Two-sided bounds on the three lowest singlet M = 0⁻ levels of charges −1, −1, +3 with masses 1, 1, ∞ in a plane

Particles 1, 2 and 3 have charges −1, −1, +3 and masses 1, 1, ∞, and move in a continuous plane, with 1/r potentials. The first two are identical, with spin ½. With ħ = 1,
H = p₁²/2 + p₂²/2 − 3/r₁ − 3/r₂ + 1/r₁₂,
where r₁ and r₂ are measured from particle 3.
The singlet M = 0⁻ sector has angular momentum 0, odd parity under reflection and symmetry in the positions of 1 and 2. It has no s orbitals, so its continuum starts at E∞ = −2, the 2p energy of the pair (1, 3). Enclose its lowest levels E₁ ≤ E₂ ≤ E₃, relative to the binding energies Bₖ = E∞ − Eₖ.

Bounds and the final ranges are rounded outwards (lower ends down, upper ends up). Gaps, shortfalls and percentages come from the printed numbers, unless stated otherwise.

Dropping the repulsion. Removing the positive term 1/r₁₂ lowers every level and leaves the hydrogenic energies −4.5/(n₁ − ½)² − 4.5/(n₂ − ½)², of which those with both particles above 2p lie in the continuum. So E₁ ≥ −2.7200 (2p3p), E₂ ≥ −2.3674 (2p4p), E₃ ≥ −2.2223 (2p5p) and E₄ ≥ −2.1488 (2p6p). These products are symmetrized and coupled to M = 0⁻. The radial functions begin 2p ∝ r exp(−2r), 3p ∝ r(1 − 0.8r) exp(−1.2r), 4p ∝ r(1 − (8/7)r + 0.245r²) exp(−(6/7)r), 5p ∝ r(1 − (4/3)r + (4/9)r² − 0.0395r³) exp(−(2/3)r) and 6p ∝ r(1 − 1.45r + 0.595r² − 0.0866r³ + 0.00393r⁴) exp(−(6/11)r).

Bazley's projection. Part of the repulsion can be put back: summed over the lowest j of these states, Cauchy–Schwarz gives 1/r₁₂ ≥ Σ |m⟩(D⁻¹)ₘₙ⟨n| with Dₘₙ = ⟨m|r₁₂|n⟩. For 2p3p, 2p4p, 2p5p and 2p6p,
D ≈ [3.22, −0.848, −0.343, −0.204; −0.848, 6.11, −1.64, −0.656; −0.343, −1.64, 10.1, −2.62; −0.204, −0.656, −2.62, 15.0],
D⁻¹ ≈ [0.327, 0.0526, 0.0224, 0.0107; 0.0526, 0.182, 0.0352, 0.0148; 0.0224, 0.0352, 0.111, 0.0212; 0.0107, 0.0148, 0.0212, 0.0712],
whose diagonal keeps 92%, 90%, 86% and 80% of their mean repulsions 0.354, 0.203, 0.129 and 0.0889. Adding such a matrix, unrounded, to the j energies and diagonalizing gives the bounds below, for some of the j tried. States left out keep their energies, and are named in brackets where they set a bound.
j | up to | E₁ ≥ | E₂ ≥ | E₃ ≥ | E₄ ≥
1 | 2p3p | −2.4099 | −2.3674 (2p4p) | −2.2223 (2p5p) | −2.1488 (2p6p)
2 | 2p4p | −2.4077 | −2.2223 (2p5p) | −2.1881 | −2.1488 (2p6p)
3 | 2p5p | −2.4068 | −2.1924 | −2.1488 (2p6p) | −2.1066 (2p7p)
4 | 2p6p | −2.4064 | −2.1922 | −2.1119 | −2.1066 (2p7p)
5 | 2p7p | −2.4061 | −2.1921 | −2.1119 | −2.0800 (2p8p)
6 | 2p8p | −2.4060 | −2.1920 | −2.1119 | −2.0732
9 | 2p11p | −2.4058 | −2.1918 | −2.1118 | −2.0731

Temple and Lehmann. Take the bound on E₄ as ρ = −2.0731. No level lies between E₃ and ρ, so (H − E₃)(H + 2.0731) ≥ 0. Any ψ with ⟨H⟩ < −2.0731 and variance σ² then gives E₃ ≥ ⟨H⟩ − σ²/(−2.0731 − ⟨H⟩). Temple's bound uses the third Rayleigh–Ritz function, and Lehmann's the function that maximizes the right-hand side, among
ψ = AP(Ω) exp(−2r₁ − 0.58r₂) + AP(Ω − 2) exp(−2.3r₁ − 2.3r₂) + (1 ↔ 2),
where A = x₁y₂ − y₁x₂, and each P(n) is any polynomial of degree n in r₁, r₂, r₁₂ (absent for n < 0). For φ = A exp(−2r₁ − 0.58r₂), with θᵢ the angle at particle i,
Hφ/φ ≈ −2.1682 − 2.13/r₂ + 1/r₁₂,
[H, r₁₂]φ/φ ≈ −3/r₁₂ + 2 cos θ₁ + 0.58 cos θ₂,
so a factor 1 + (1/3)r₁₂ cancels φ's pole at r₁₂ = 0. In ψ the exchange term adds a node there, which changes that factor to 1 + 0.2r₁₂. The table gives the Ritz upper bound, that function's variance, the two lower bounds, and the gap from Lehmann to Ritz.
Ω | terms | Ritz | σ² | Temple | Lehmann | gap/B₃ | seconds
1 | 4 | −0.39 | 1.46 | – | – | – | 0.09
2 | 10 | −1.90 | 0.439 | – | – | – | 0.1
3 | 21 | −2.1037 | 0.00868 | −2.39 | −2.135 | 0.29 | 0.3
4 | 38 | −2.10926 | 8.43e-4 | −2.133 | −2.11004 | 0.0071 | 0.5
5 | 63 | −2.109620 | 5.01e-5 | −2.1110 | −2.109663 | 3.9e-4 | 0.8
7 | 142 | −2.10963489 | 4.80e-8 | −2.1096363 | −2.10963507 | 1.6e-6 | 2
9 | 270 | −2.10963490168 | 1.69e-10 | −2.1096349064 | −2.1096349046 | 2.7e-8 | 7
Up to Ω = 2 the Ritz value exceeds −2.0731, so no lower bound is given. At Ω = 3, by the unrounded values, Lehmann gives up about 0.0020 in ⟨H⟩ to cut σ² from 0.00868 to 9.28e-4. Interval arithmetic certifies −2.1096349046 ≤ E₃ ≤ −2.10963490168, and the upper bound gives the scale B₃ ≈ 0.1096.

A certificate of 10 terms:
ψ = (1 + 0.183r₁₂ + 0.229r₂² + 0.000144r₁r₁₂ − 0.0309r₁₂² − 0.118r₂³ + 0.00149r₁₂³ + 0.0102r₂⁴) A exp(−2r₁ − 0.58r₂) + (−1.46r₂ − 0.673r₂²) A exp(−2.3r₁ − 2.3r₂) + (1 ↔ 2)
has ⟨H⟩ ≈ −2.10888 and σ² ≈ 1.38e-4. Subtracting 1.38e-4/0.03578 gives E₃ ≥ −2.1128, which is 0.029 B₃ short of the upper bound. Refitting without each term in turn, with unrounded coefficients, multiplies the shortfall by 3.1, 3.8, 4.5, 1.0, 2.4, 21, 1.6, 25, 3.5, 1.2. With so few terms the bound is still weaker than Bazley's −2.1118.

What mattered for E₃. With the space at Ω = 5 restricted in one way at a time, the unrounded bounds lie this far from the unrounded Ritz value at Ω = 9, in units of B₃:
restriction | terms | Ritz above | Lehmann below
full space | 63 | 1.3e-4 | 2.5e-4
without exp(−2.3r₁ − 2.3r₂) | 56 | 3.7e-4 | 8.9e-4
no r₁₂ in P | 25 | 0.0014 | 0.067
even powers of r₁₂ in P | 39 | 2.7e-4 | 0.025
P linear in r₁₂ | 42 | 1.4e-4 | 0.0021
P quadratic in r₁₂ | 53 | 1.3e-4 | 3.3e-4
exact cusps for each exponential | 42 | 4.9e-4 | 0.0095

Level 2. The lower bound on E₃, rounded down, now serves as ρ = −2.1097, with
ψ = AP(Ω) exp(−2r₁ − 0.74r₂) + AP(Ω − 2) exp(−2.3r₁ − 2.3r₂) + (1 ↔ 2). Its first term has Hφ/φ ≈ −2.2738 − 1.89/r₂ + 1/r₁₂.
Ω | terms | Ritz | σ² | Temple | Lehmann | gap/B₂ | seconds
1 | 4 | −1.99 | 0.440 | – | – | – | 0.08
2 | 10 | −2.1825 | 0.00615 | −2.267 | −2.203 | 0.11 | 0.1
3 | 21 | −2.18739 | 3.92e-4 | −2.1925 | −2.18783 | 0.0023 | 0.3
4 | 38 | −2.187569 | 2.23e-5 | −2.18786 | −2.187602 | 1.8e-4 | 0.3
5 | 63 | −2.18757374 | 7.08e-7 | −2.1875829 | −2.1875774 | 2.0e-5 | 0.7
7 | 142 | −2.1875738049 | 7.35e-9 | −2.187573900 | −2.187573861 | 3.0e-7 | 2
Up to Ω = 1 the Ritz value exceeds −2.1097, so no lower bound is given. At Ω = 2, by the unrounded values, Lehmann gives up about 0.0019 in ⟨H⟩ to cut σ² from 0.00615 to 0.00157. So −2.187573861 ≤ E₂ ≤ −2.1875738049, and the upper bound gives the scale B₂ ≈ 0.1876.

A certificate of 9 terms:
ψ = (1 − 1.25r₂ − 0.0736r₁₂ + 0.197r₂² + 0.0201r₁r₂ − 0.0267r₁r₁₂ + 0.00183r₂r₁₂² + 0.00115r₁r₁₂² + 0.00251r₂⁴) A exp(−2r₁ − 0.74r₂) + (1 ↔ 2)
has ⟨H⟩ ≈ −2.18750 and σ² ≈ 1.41e-4. Subtracting 1.41e-4/0.0778 gives E₂ ≥ −2.1894, which is 0.0097 B₂ short of the upper bound. Refitted without each term in turn, the shortfall grows by factors of 6.0, 7.9, 5.2, 4.1, 1.4, 1.4, 3.3, 1.1, 7.9.

Uncertified moments of three trial functions for E₂, where a cusp is the mean logarithmic slope of ψ/A at contact:
function | Ritz, Ω = 2 | Lehmann, Ω = 2 | Ritz, Ω = 7
⟨r₁⟩ = ⟨r₂⟩ | 3.956 | 3.831 | 4.438
⟨r₁₂⟩ | 7.023 | 6.777 | 7.967
⟨1/r₁₂⟩ | 0.1790 | 0.1911 | 0.1558
cusp in r₁ (Kato's value: −2) | −2.030 | −2.005 | −2.000

Level 1. The lower bound on E₂, rounded down, now serves as ρ = −2.188, with
ψ = AP(Ω) exp(−2r₁ − 1.4r₂) + AP(Ω − 2) exp(−2.3r₁ − 2.3r₂) + (1 ↔ 2). Its first term has Hφ/φ ≈ −2.98 − 0.9/r₂ + 1/r₁₂.
Ω | terms | Ritz | σ² | Temple | Lehmann | gap/B₁ | seconds
0 | 1 | −1.99 | 1.25 | – | – | – | 0.04
1 | 4 | −2.354 | 0.105 | −2.99 | −2.58 | 0.57 | 0.06
2 | 10 | −2.390 | 0.0158 | −2.469 | −2.404 | 0.035 | 0.08
3 | 21 | −2.39526 | 0.00177 | −2.4038 | −2.39578 | 0.0013 | 0.2
5 | 63 | −2.39555125 | 4.45e-6 | −2.395573 | −2.39555213 | 2.2e-6 | 0.5
7 | 142 | −2.39555163329 | 5.97e-9 | −2.395551663 | −2.3955516402 | 1.7e-8 | 2
Up to Ω = 0 the Ritz value exceeds −2.188, so no lower bound is given. At Ω = 2, by the unrounded values, Lehmann gives up about 0.0058 in ⟨H⟩ to cut σ² from 0.0158 to 0.00358. So −2.3955516402 ≤ E₁ ≤ −2.39555163329, and the upper bound gives the scale B₁ ≈ 0.3956.

A certificate of 8 terms:
ψ = (1 − 0.529r₂ + 0.113r₂² + 0.00311r₁r₂ − 0.00115r₂r₁₂ − 0.013r₂³ − 0.000779r₁r₂r₁₂) A exp(−2r₁ − 1.4r₂) + (−0.0722r₂) A exp(−2.3r₁ − 2.3r₂) + (1 ↔ 2)
has ⟨H⟩ ≈ −2.39470 and σ² ≈ 6.51e-4. Subtracting 6.51e-4/0.2067 gives E₁ ≥ −2.3979, which is 0.0059 B₁ short of the upper bound. Refitted without each term in turn, the shortfall grows by factors of 2.3, 2.4, 2.5, 2.0, 3.7, 3.8, 1.9, 1.7.

Lehmann's bound on E₁ at Ω = 5, with other proved values of ρ, each rounded down, and its shortfall from the upper bound −2.39555163329:
level that ρ bounds, and how | ρ | E₁ ≥ | shortfall/B₁
E₂, no repulsion | −2.3674 | −2.395571 | 4.9e-5
E₂, Bazley, j = 9 | −2.192 | −2.39555246 | 2.1e-6
E₂, as above | −2.188 | −2.39555213 | 1.3e-6
Taking E∞ for ρ, as if no level lay between, would return −2.19, which exceeds the upper bound and is false.

Bazley's slack. At j = 9, with an eigenvector of about 0.972 2p3p − 0.23 2p4p − 0.050 2p5p − 0.024 2p6p + …, the bound E₁ ≥ −2.4058 falls short of the best upper bound by 0.026 B₁. By the unrounded bounds, adding the single state 3p4p recovers 0.054% of the shortfall and 3d4d 8.9%. These gains needn't add, and these states together recover 8.9%.

What follows. Far out, the outer particle feels −2/r, so B = 2/ν² defines an effective quantum number ν. The last 3 columns show how far each lower bound falls short of the best upper one, divided by that level's scale.
k | Bₖ | ν | no repulsion | Bazley | Lehmann
1 | 0.39555163329 to 0.39555164020 | 2.248 to 2.249 | 0.82 | 0.026 | 1.7e-8
2 | 0.1875738049 to 0.1875738610 | 3.265 to 3.266 | 0.96 | 0.023 | 3.0e-7
3 | 0.10963490168 to 0.10963490460 | 4.271 to 4.272 | 1.0 | 0.020 | 2.7e-8